Order of two Bloch levels at k = (1/2, 1/2, 0) in a body-centred tetragonal lattice with space group I4

A particle in the infinite continuum has H = −∇² + V, with

V = 0.5 C₁ − 0.4 C₂ + 0.2 C₃
C₁ = cos x cos z + cos y cos z
C₂ = cos x cos y
C₃ = cos(2x − y) sin z + cos(x + 2y) sin z

The coordinates are the phases bᵢ·r of the conventional cell's reciprocal basis, so ∇² = ∂x² + ∂y² + 0.75∂z², with energies in units of ħ²b₁²/2m. Reciprocal vectors G = (h, j, l) have integer entries with h + j + l even, and |G|² = h² + j² + 0.75l².

At Bloch vector k = (1/2, 1/2, 0), sector A is even under (x, y, z) → (−x, −y, z). Sector B is odd under (−x, −y, z). Bound their lowest levels, E_A and E_B, and Δ = E_B − E_A.

Bounds are rounded outwards (lower ones down, upper ones up), and each term in a sum's upper bound is rounded up. Percentages and bounds on Δ come from the printed numbers.

Term by term V ≥ −(0.5×2 + 0.4×1 + 0.2×2) = −1.8, and subdividing the cell proves V ≥ v = −1.48.

Sector A has symmetrized waves of kinetic energy 0.5, 1.25, 1.25, …, of which eleven are needed.

function | kinetic energy t | mean square
f₁ = cos(x/2 + y/2) | 0.5 | 1/2
f₂ = cos(x/2 − y/2) cos z | 1.25 | 1/4
f₃ = cos(3x/2 − y/2) | 2.5 | 1/2
f₄ = cos(x/2 − 3y/2) | 2.5 | 1/2
f₅ = cos(3x/2 + y/2) cos z | 3.25 | 1/4
f₆ = cos(x/2 + 3y/2) cos z | 3.25 | 1/4
f₇ = cos(x/2 + 3y/2) sin z | 3.25 | 1/4
f₈ = cos(3x/2 + 3y/2) | 4.5 | 1/2
f₉ = cos(3x/2 − 3y/2) sin z | 5.25 | 1/4
f₁₀ = cos(5x/2 − y/2) sin z | 7.25 | 1/4
f₁₁ = cos(3x/2 + 5y/2) sin z | 9.25 | 1/4

C₁f₁ = f₂ + (1/2) f₅ + (1/2) f₆
C₂f₁ = (1/4) f₁ + (1/4) f₃ + (1/4) f₄ + (1/4) f₈
C₃f₁ = (1/2) f₇ + (1/2) f₉ + (1/2) f₁₀ + (1/2) f₁₁
Vf₁ = −0.1 f₁ + 0.5 f₂ − 0.1 f₃ − 0.1 f₄ + 0.25 f₅ + 0.25 f₆ + 0.1 f₇ − 0.1 f₈ + 0.1 f₉ + 0.1 f₁₀ + 0.1 f₁₁

So f₁ has energy θ = 0.5 − 0.1 = 0.4, and squared couplings (after normalization) w₂ = 0.5²/2 = 0.125, w₃ = 0.1² = 0.01, w₄ = 0.1² = 0.01, w₅ = 0.25²/2 = 0.03125, w₆ = 0.25²/2 = 0.03125, w₇ = 0.1²/2 = 0.005, w₈ = 0.1² = 0.01, w₉ = 0.1²/2 = 0.005, w₁₀ = 0.1²/2 = 0.005 and w₁₁ = 0.1²/2 = 0.005. W = V − v is nonnegative with mean 1.38 in f₁, so Cauchy–Schwarz gives W ≥ |Wf₁⟩⟨Wf₁|/⟨f₁, Wf₁⟩ (Aronszajn). This rank-one term lifts the lowest level of −∇² + v from −0.98 to at least E, for any E between that and the next level, −0.23, at which Σ w/(t + v − E) ≤ 1.38²/(E + 0.98) − 1.38. At E = −0.32 the left side is 0.125/0.09 + 0.02/1.34 + 0.0675/2.09 + 0.01/3.34 + 0.005/4.09 + 0.005/6.09 + 0.005/8.09 ≤ 1.389 + 0.015 + 0.033 + 0.003 + 0.002 + 0.001 + 0.001 = 1.444 and the right is at least 1.505, so E_A ≥ −0.32. V averages −0.1 in f₂, so f₁ + u f₂ has energy (0.4 + 0.5 u + 0.575 u²)/(1 + 0.5 u²), and u = −0.56 gives E_A ≤ 0.26.

Sector B starts at t = 0.5, 1.25, 1.25, …, of which ten are needed.

function | t | mean square
g₁ = sin(x/2 + y/2) | 0.5 | 1/2
g₂ = sin(3x/2 − y/2) | 2.5 | 1/2
g₃ = sin(x/2 − 3y/2) | 2.5 | 1/2
g₄ = sin(3x/2 + y/2) cos z | 3.25 | 1/4
g₅ = sin(x/2 + 3y/2) sin z | 3.25 | 1/4
g₆ = sin(x/2 + 3y/2) cos z | 3.25 | 1/4
g₇ = sin(3x/2 + 3y/2) | 4.5 | 1/2
g₈ = sin(3x/2 − 3y/2) sin z | 5.25 | 1/4
g₉ = sin(5x/2 − y/2) sin z | 7.25 | 1/4
g₁₀ = sin(3x/2 + 5y/2) sin z | 9.25 | 1/4

C₁g₁ = (1/2) g₄ + (1/2) g₆
C₂g₁ = −(1/4) g₁ + (1/4) g₂ − (1/4) g₃ + (1/4) g₇
C₃g₁ = −(1/2) g₅ − (1/2) g₈ + (1/2) g₉ + (1/2) g₁₀
Vg₁ = 0.1 g₁ − 0.1 g₂ + 0.1 g₃ + 0.25 g₄ − 0.1 g₅ + 0.25 g₆ − 0.1 g₇ − 0.1 g₈ + 0.1 g₉ + 0.1 g₁₀

Here θ = 0.5 + 0.1 = 0.6, and w₂ = 0.1² = 0.01, w₃ = 0.1² = 0.01, w₄ = 0.25²/2 = 0.03125, w₅ = 0.1²/2 = 0.005, w₆ = 0.25²/2 = 0.03125, w₇ = 0.1² = 0.01, w₈ = 0.1²/2 = 0.005, w₉ = 0.1²/2 = 0.005 and w₁₀ = 0.1²/2 = 0.005. Now W has mean 1.58, and E = −0.24 lies between −0.98 and −0.23. The sum is 0.02/1.26 + 0.0675/2.01 + 0.01/3.26 + 0.005/4.01 + 0.005/6.01 + 0.005/8.01 ≤ 0.016 + 0.034 + 0.004 + 0.002 + 0.001 + 0.001 = 0.058, against 1.58²/0.74 − 1.58 ≥ 1.793, so E_B ≥ −0.24. V averages 0 in g₄, so g₁ + u g₄ has energy (0.6 + 0.25 u + 1.625 u²)/(1 + 0.5 u²), and u = −0.094 gives E_B ≤ 0.59.

So far −0.5 ≤ Δ ≤ 0.91, which leaves the order open. Now let P project on a sector's n functions of least kinetic energy, listed above or not. Ritz's upper bound ignores the rest. Schur's lower bound keeps the couplings to them, but lowers V to −1.48 among them. Aronszajn's lowers W = V + 1.48 ≥ 0 to WP(PWP)⁻¹PW, and also bounds the second level, which Temple's inequality needs.

sector | n | Ritz (upper) | Schur | Aronszajn | Temple | (upper − best lower)/splitting | time
A | 1 | 0.40 | −0.40 | −0.32 | no bound | 198% | 3 ms
A | 3 | 0.26 | 0.13 | 0.15 | 0.01 | 30% | 3 ms
A | 9 | 0.204 | 0.184 | 0.186 | 0.138 | 4.9% | 4 ms
A | 20 | 0.1927 | 0.1906 | 0.1906 | 0.1780 | 0.58% | 6 ms
A | 44 | 0.191027 | 0.190945 | 0.190946 | 0.190072 | 0.022% | 10 ms
A | 107 | 0.19095420 | 0.19095398 | 0.19095398 | 0.19094917 | 6.0×10⁻⁵% | 32 ms
B | 1 | 0.60 | −0.24 | −0.24 | no bound | 231% | 4 ms
B | 3 | 0.600 | 0.501 | 0.506 | 0.233 | 26% | 4 ms
B | 9 | 0.5616 | 0.5514 | 0.5517 | 0.5147 | 2.7% | 5 ms
B | 20 | 0.5564 | 0.5544 | 0.5545 | 0.5406 | 0.52% | 6 ms
B | 44 | 0.554866 | 0.554846 | 0.554846 | 0.554536 | 0.0055% | 12 ms
B | 107 | 0.55484866 | 0.55484855 | 0.55484855 | 0.55484534 | 3.0×10⁻⁵% | 47 ms

Hence 0.36389435 ≤ Δ ≤ 0.36389468, and A is lower. Among all the levels at this k (uncertified), E_A is band 1 and E_B is band 2.

First-order perturbation theory gives Δ = 0.2. Second order gives 0.4 − 0.125/0.75 − 0.02/2 − 0.0675/2.75 − 0.01/4 − 0.005/4.75 − 0.005/6.75 − 0.005/8.75 ≈ 0.19392 for A, which is provably too high, by about 0.82% of |Δ|. For B it gives 0.6 − 0.02/2 − 0.0675/2.75 − 0.01/4 − 0.005/4.75 − 0.005/6.75 − 0.005/8.75 ≈ 0.56059, which is provably too high, by about 1.6% of |Δ|.

Against E_A ≈ 0.19095, at n = 9 the Ritz value, 0.20356, is 0.01261 too high and the Schur bound, 0.18483, is 0.00612 too low. The omitted part of the state has mean kinetic energy 4.5 and mean potential −0.2 (uncertified), where the bound assumes −1.48. Giving every omitted function the least of their kinetic energies, 3.5, makes the Schur bound 0.17249, which multiplies its error by 3.0. Using the floor −1.8 instead makes the Schur bound 0.18203, which multiplies its error by 1.5.